An expectation value from energy bounds for a Hulthén potential with exponential terms

(a) A particle in three dimensions has H = −∇² + V with V = −10/(e^r − 1) − 2e^(−r) − e^(−2r) (ħ²/2m = 1). E₀ is its lowest energy. Enclose ⟨(1 − e^(−r))⁻¹⟩₀, the average in the eigenstate of energy E₀.
(b) As in (a), with V = −10/(e^r − 1) − 2e^(−r) − 10e^(−2r).

Bounds are rounded outwards (lower ones down, upper ones up). Gaps and percentages come from the rounded numbers as printed.

(a) The ground state has no node, so work among s states. On u = rψ, with u(0) = 0, H acts as −u″ + Vu. Put z = 1 − e^(−r) ∈ (0, 1), so that z′ = 1 − z and V = −10/z + 7 + 4z − z².

If H + λO ≥ e, then E₀ + λ⟨O⟩₀ ≥ e. With an upper bound on E₀, each sign of λ bounds ⟨O⟩₀ from one side. Here O = 1/z. The state u = z e^(−ar) has ⟨zⁿ⁺¹⟩/⟨zⁿ⟩ = (n + 3)/(2a + n + 3), and kinetic energy a(a + 1). So ⟨H⟩ = a(a + 1) − 10(a + 1) + 7 + 12/(2a + 3) − 6/((a + 2)(2a + 3)), which has a minimum near a = 4.57, and a = 9/2 gives E₀ ≤ 99/4 − 55 + 7 + 1 − 1/13 = −1161/52 < −22.326. That decimal is used below.

For real W(r), integrating ‖u′ + Wu‖² by parts gives H = A†A + U, with A = d/dr + W and U = V + W′ − W² (it is enough to treat u that vanish near r = 0). As A†A ≥ 0, H ≥ inf U, and a number lies under U if the difference can be written with no negative term.

With λ = 1/3, V becomes −29/(3z) + 7 + 4z − z². For W = −1/z + 107/20 + 17z/80,
  W′ = 1/z² − 1/z + 17/80 − 17z/80 and W² = 1/z² − 107/(10z) + 11279/400 + 1819z/800 + 289z²/6400
  U = 1/(30z) − 4197/200 + 1211z/800 − 6689z²/6400
  z(U + 617/30) = 1/30 − 251z/600 + 1211z²/800 − 6689z³/6400 = (z − 1/6)²(895/768 − 6689z/6400) + (133/138240 − 13z/15360) ≥ 0
so H + (1/3)O ≥ −617/30 > −20.57. Hence ⟨O⟩₀ ≥ (−617/30 + 22.326)/(1/3) = 2639/500 > 5.27.

With λ = −1/3, V becomes −31/(3z) + 7 + 4z − z². For W = 23/4 − 1/z,
  W′ = 1/z² − 1/z and W² = 1/z² − 23/(2z) + 529/16
  U = 1/(6z) − 417/16 + 4z − z²
  z(U + 49/2) = 1/6 − 25z/16 + 4z² − z³ = (z − 1/4)²(2 − z) + (3/2)(z − 1/6)² ≥ 0
so H − (1/3)O ≥ −49/2 = −24.5. Hence ⟨O⟩₀ ≤ (−49/2 + 22.326)/(−1/3) = 3261/500 < 6.53.

So 5.27 ≤ ⟨(1 − e^(−r))⁻¹⟩₀ ≤ 6.53, a gap of 25% of the observable's standard deviation (5.02). Numerically (uncertified) ⟨(1 − e^(−r))⁻¹⟩₀ ≈ 5.569. On the same scale the lower bound misses it by 6.0%, and the upper by 19%.

(b) Put z = 1 − e^(−r) ∈ (0, 1), so that z′ = 1 − z and V = −10/z − 2 + 22z − 10z².

Take u = (1 + 5z/4)φ with φ = z e^(−11r/2), so that u′/φ = 1/z − 4 − 75z/8. Averaging over the normalized φ², ⟨zⁿ⁺¹⟩/⟨zⁿ⟩ = (n + 3)/(n + 14), so ⟨1/z²⟩ = 78, ⟨1/z⟩ = 13/2, ⟨z⟩ = 3/14, ⟨z²⟩ = 2/35, ⟨z³⟩ = 1/56 and ⟨z⁴⟩ = 3/476. Then
  norm = ⟨1 + 5z/2 + 25z²/16⟩ = 1 + 15/28 + 5/56 = 13/8
  kinetic = ⟨1/z² − 8/z − 11/4 + 75z + 5625z²/64⟩ = 78 − 52 − 11/4 + 225/14 + 1125/224 = 1419/32
  potential = ⟨−10/z − 27 + 11z/8 + 335z²/8 + 75z³/8 − 125z⁴/8⟩ = −65 − 27 + 33/112 + 67/28 + 75/448 − 375/3808 = −97097/1088
and E₀ ≤ (1419/32 − 97097/1088)/(13/8) = −48851/1768 < −27.630. That decimal is used below.

With λ = 1/3, V becomes −29/(3z) − 2 + 22z − 10z². For W = −1/z + 11/2 + 3z/5,
  W′ = 1/z² − 1/z + 3/5 − 3z/5 and W² = 1/z² − 11/z + 581/20 + 33z/5 + 9z²/25
  U = 1/(3z) − 609/20 + 74z/5 − 259z²/25
  z(U + 79/3) = 1/3 − 247z/60 + 74z²/5 − 259z³/25 = (z − 1/6)²(13553/1200 − 259z/25) + (21/400)(z − 11/18)² ≥ 0
so H + (1/3)O ≥ −79/3 > −26.34. Hence ⟨O⟩₀ ≥ (−79/3 + 27.63)/(1/3) = 389/100 = 3.89.

With λ = −1/3, V becomes −31/(3z) − 2 + 22z − 10z². For W = −1/z + 93/16 + 5z/8,
  W′ = 1/z² − 1/z + 5/8 − 5z/8 and W² = 1/z² − 93/(8z) + 8329/256 + 465z/64 + 25z²/64
  U = 7/(24z) − 8681/256 + 903z/64 − 665z²/64
  z(U + 8675/288) = 7/24 − 8729z/2304 + 903z²/64 − 665z³/64 = (z − 1/6)²(21/2 − 665z/64) + 7z²/48 ≥ 0
so H − (1/3)O ≥ −8675/288 > −30.13. Hence ⟨O⟩₀ ≤ (−8675/288 + 27.63)/(−1/3) = 17939/2400 < 7.48.

So 3.89 ≤ ⟨(1 − e^(−r))⁻¹⟩₀ ≤ 7.48, a gap of 69% of the observable's standard deviation (5.20). Numerically (uncertified) ⟨(1 − e^(−r))⁻¹⟩₀ ≈ 5.805. On the same scale the lower bound misses it by 37%, and the upper by 32%.